Order of two Bloch levels at Γ in a body-centred tetragonal lattice with space group I4

A particle in the infinite continuum has H = −∇² + V, with

V = 0.8 C₁ + 0.4 C₂
C₁ = cos x sin z + cos y sin z
C₂ = cos(2x + y) cos z + cos(x − 2y) cos z

The coordinates are the phases bᵢ·r of the conventional cell's reciprocal basis, so ∇² = ∂x² + ∂y² + 1.5∂z², with energies in units of ħ²b₁²/2m. Reciprocal vectors G = (h, j, l) have integer entries with h + j + l even, and |G|² = h² + j² + 1.5l².

At Bloch vector k = (0, 0, 0), sector A is even under (x, y, z) → (−y, x, z). Sector B is odd under (−y, x, z). Bound their lowest levels, E_A and E_B, and Δ = E_B − E_A.

Bounds are rounded outwards (lower ones down, upper ones up). Percentages and bounds on Δ come from the printed numbers.

Term by term V ≥ −(0.8×2 + 0.4×2) = −2.4, and subdividing the cell proves V ≥ v = −1.79.

Sector A has symmetrized waves of kinetic energy 0, 2, 2.5, …, of which twelve are needed.

function | kinetic energy t | mean square
f₁ = 1 | 0 | 1
f₂ = cos x cos y | 2 | 1/4
f₃ = cos x sin z + cos y sin z | 2.5 | 1/2
f₄ = cos 2x + cos 2y | 4 | 1
f₅ = cos 2z | 6 | 1/2
f₆ = cos(2x + y) cos z + cos(x − 2y) cos z | 6.5 | 1/2
f₇ = cos x cos y cos 2z | 8 | 1/8
f₈ = cos x cos y sin 2z | 8 | 1/8
f₉ = cos 2x cos 2z + cos 2y cos 2z | 10 | 1/2
f₁₀ = cos 2x sin 2z + cos 2y sin 2z | 10 | 1/2
f₁₁ = cos 2x cos 2y sin 2z | 14 | 1/8
f₁₂ = cos(3x + y) sin 2z + cos(x − 3y) sin 2z | 16 | 1/2

C₁f₁ = f₃
C₂f₁ = f₆
Vf₁ = 0.8 f₃ + 0.4 f₆
C₁f₃ = (1/2) f₁ + f₂ + (1/4) f₄ − (1/2) f₅ − f₇ − (1/4) f₉
C₂f₃ = (1/2) f₈ + (1/4) f₁₀ + (1/2) f₁₁ + (1/4) f₁₂
Vf₃ = 0.4 f₁ + 0.8 f₂ + 0.2 f₄ − 0.4 f₅ − 0.8 f₇ + 0.2 f₈ − 0.2 f₉ + 0.1 f₁₀ + 0.2 f₁₁ + 0.1 f₁₂

So f₁ has energy θ = 0, and squared couplings (after normalization) w₃ = 0.8²/2 = 0.32 and w₆ = 0.4²/2 = 0.08. Orthogonal to f₁ and f₃, H ≥ t + v ≥ 2 − 1.79 = 0.21. So E = −0.195 is a lower bound if the Schur complement of H − E on f₁ and f₃ is nonnegative. Each other function lowers that by at most the product of its couplings over t + v − E, which leaves [[a, b], [b, c]], with
a = 0.195 − 0.08/4.905 ≥ 0.1786
c = 1.3475 − 0.16/0.405 − 0.04/2.405 − 0.08/4.405 − 0.085/6.405 − 0.025/8.405 − 0.005/12.405 − 0.005/14.405 ≥ 0.9006
b = 0.4
As a > 0 and ac ≥ b², E_A ≥ −0.195. From above, f₁ + u f₃ has energy (0.8 u + 1.25 u²)/(1 + 0.5 u²), and u = −0.31 gives E_A ≤ −0.122.

Sector B starts at t = 2, 2.5, 2.5, …, of which 15 are needed.

function | t | mean square
g₁ = sin x sin y | 2 | 1/4
g₂ = cos x cos z − cos y cos z | 2.5 | 1/2
g₃ = cos 2x − cos 2y | 4 | 1
g₄ = cos(2x + y) sin z − cos(x − 2y) sin z | 6.5 | 1/2
g₅ = cos(2x − y) cos z − cos(x + 2y) cos z | 6.5 | 1/2
g₆ = cos(2x − y) sin z − cos(x + 2y) sin z | 6.5 | 1/2
g₇ = sin 2x sin 2y | 8 | 1/4
g₈ = sin x sin y cos 2z | 8 | 1/8
g₉ = cos(3x + y) − cos(x − 3y) | 10 | 1
g₁₀ = cos 2x cos 2z − cos 2y cos 2z | 10 | 1/2
g₁₁ = cos 2x sin 2z − cos 2y sin 2z | 10 | 1/2
g₁₂ = cos 3x cos z − cos 3y cos z | 10.5 | 1/2
g₁₃ = sin 2x sin 2y cos 2z | 14 | 1/8
g₁₄ = cos(3x + 2y) cos z − cos(2x − 3y) cos z | 14.5 | 1/2
g₁₅ = cos(3x + y) cos 2z − cos(x − 3y) cos 2z | 16 | 1/2

C₁g₁ = −(1/4) g₄ + (1/4) g₆
C₂g₁ = −(1/4) g₂ − (1/4) g₅ + (1/4) g₁₂ − (1/4) g₁₄
Vg₁ = −0.1 g₂ − 0.2 g₄ − 0.1 g₅ + 0.2 g₆ + 0.1 g₁₂ − 0.1 g₁₄
C₁g₂ = (1/4) g₁₁
C₂g₂ = −(1/2) g₁ − (1/4) g₃ + (1/2) g₇ − (1/2) g₈ + (1/4) g₉ − (1/4) g₁₀ + (1/2) g₁₃ + (1/4) g₁₅
Vg₂ = −0.2 g₁ − 0.1 g₃ + 0.2 g₇ − 0.2 g₈ + 0.1 g₉ − 0.1 g₁₀ + 0.2 g₁₁ + 0.2 g₁₃ + 0.1 g₁₅

Here θ = 2, and w₂ = 0.1²×2 = 0.02, w₄ = 0.2²×2 = 0.08, w₅ = 0.1²×2 = 0.02, w₆ = 0.2²×2 = 0.08, w₁₂ = 0.1²×2 = 0.02 and w₁₄ = 0.1²×2 = 0.02. Keeping g₁ and g₂, with E = 0.7 below 2.5 − 1.79:
a = 1.3 − 0.18/4.01 − 0.02/8.01 − 0.02/12.01 ≥ 1.25
c = 3.6 − 0.04/1.51 − 0.06/5.51 − 0.14/7.51 − 0.02/11.51 − 0.02/13.51 ≥ 3.54
b = −0.2
As a > 0 and ac ≥ b², E_B ≥ 0.7. From above, g₁ + u g₂ has energy (2 − 0.4 u + 5 u²)/(1 + 2 u²), and u = 0.19 gives E_B ≤ 1.97.

So far 0.822 ≤ Δ ≤ 2.165, which already puts A lower. Now let P project on a sector's n functions of least kinetic energy, listed above or not. Ritz's upper bound ignores the rest. Schur's lower bound keeps the couplings to them, but lowers V to −1.79 among them. Aronszajn's lowers W = V + 1.79 ≥ 0 to WP(PWP)⁻¹PW, and also bounds the second level, which Temple's inequality needs.

sector | n | Ritz (upper) | Schur | Aronszajn | Temple | (upper − best lower)/splitting | time
A | 1 | 0.00 | −0.33 | −0.29 | −1.91 | 14% | 4 ms
A | 4 | −0.129 | −0.151 | −0.150 | −0.189 | 1.0% | 4 ms
A | 11 | −0.1427 | −0.1448 | −0.1447 | −0.1513 | 0.097% | 4 ms
A | 28 | −0.144303 | −0.144382 | −0.144381 | −0.144958 | 0.0038% | 6 ms
A | 70 | −0.14437332 | −0.14437338 | −0.14437338 | −0.14437418 | 2.9×10⁻⁶% | 15 ms
B | 1 | 2.00 | 0.69 | 0.70 | no bound | 63% | 4 ms
B | 3 | 1.963 | 1.889 | 1.894 | −0.460 | 3.3% | 4 ms
B | 8 | 1.9251 | 1.9190 | 1.9191 | 1.8297 | 0.29% | 4 ms
B | 19 | 1.9218 | 1.9199 | 1.9199 | 1.8837 | 0.092% | 5 ms
B | 43 | 1.9202426 | 1.9202344 | 1.9202344 | 1.9199019 | 0.00040% | 9 ms

Hence 2.06460772 ≤ Δ ≤ 2.06461598, and A is lower. Among all the levels at this k (uncertified), E_A is band 1 and E_B is band 5.

First-order perturbation theory gives Δ = 2. Second order gives 0 − 0.32/2.5 − 0.08/6.5 ≈ −0.14031 for A, which is provably too high, by about 0.20% of |Δ|. For B it gives 2 − 0.02/0.5 − 0.18/4.5 − 0.02/8.5 − 0.02/12.5 ≈ 1.91605, which is provably too low, by about 0.20% of |Δ|.

Against E_B ≈ 1.92024, at n = 8 the Ritz value, 1.92505, is 0.00481 too high and the Schur bound, 1.91907, is 0.00117 too low. The omitted part of the state has mean kinetic energy 11 and mean potential 0.03 (uncertified), where the bound assumes −1.79. Giving every omitted function the least of their kinetic energies, 8, makes the Schur bound 1.91389, which multiplies its error by 5.4. Using the floor −2.4 instead makes the Schur bound 1.91854, which multiplies its error by 1.5.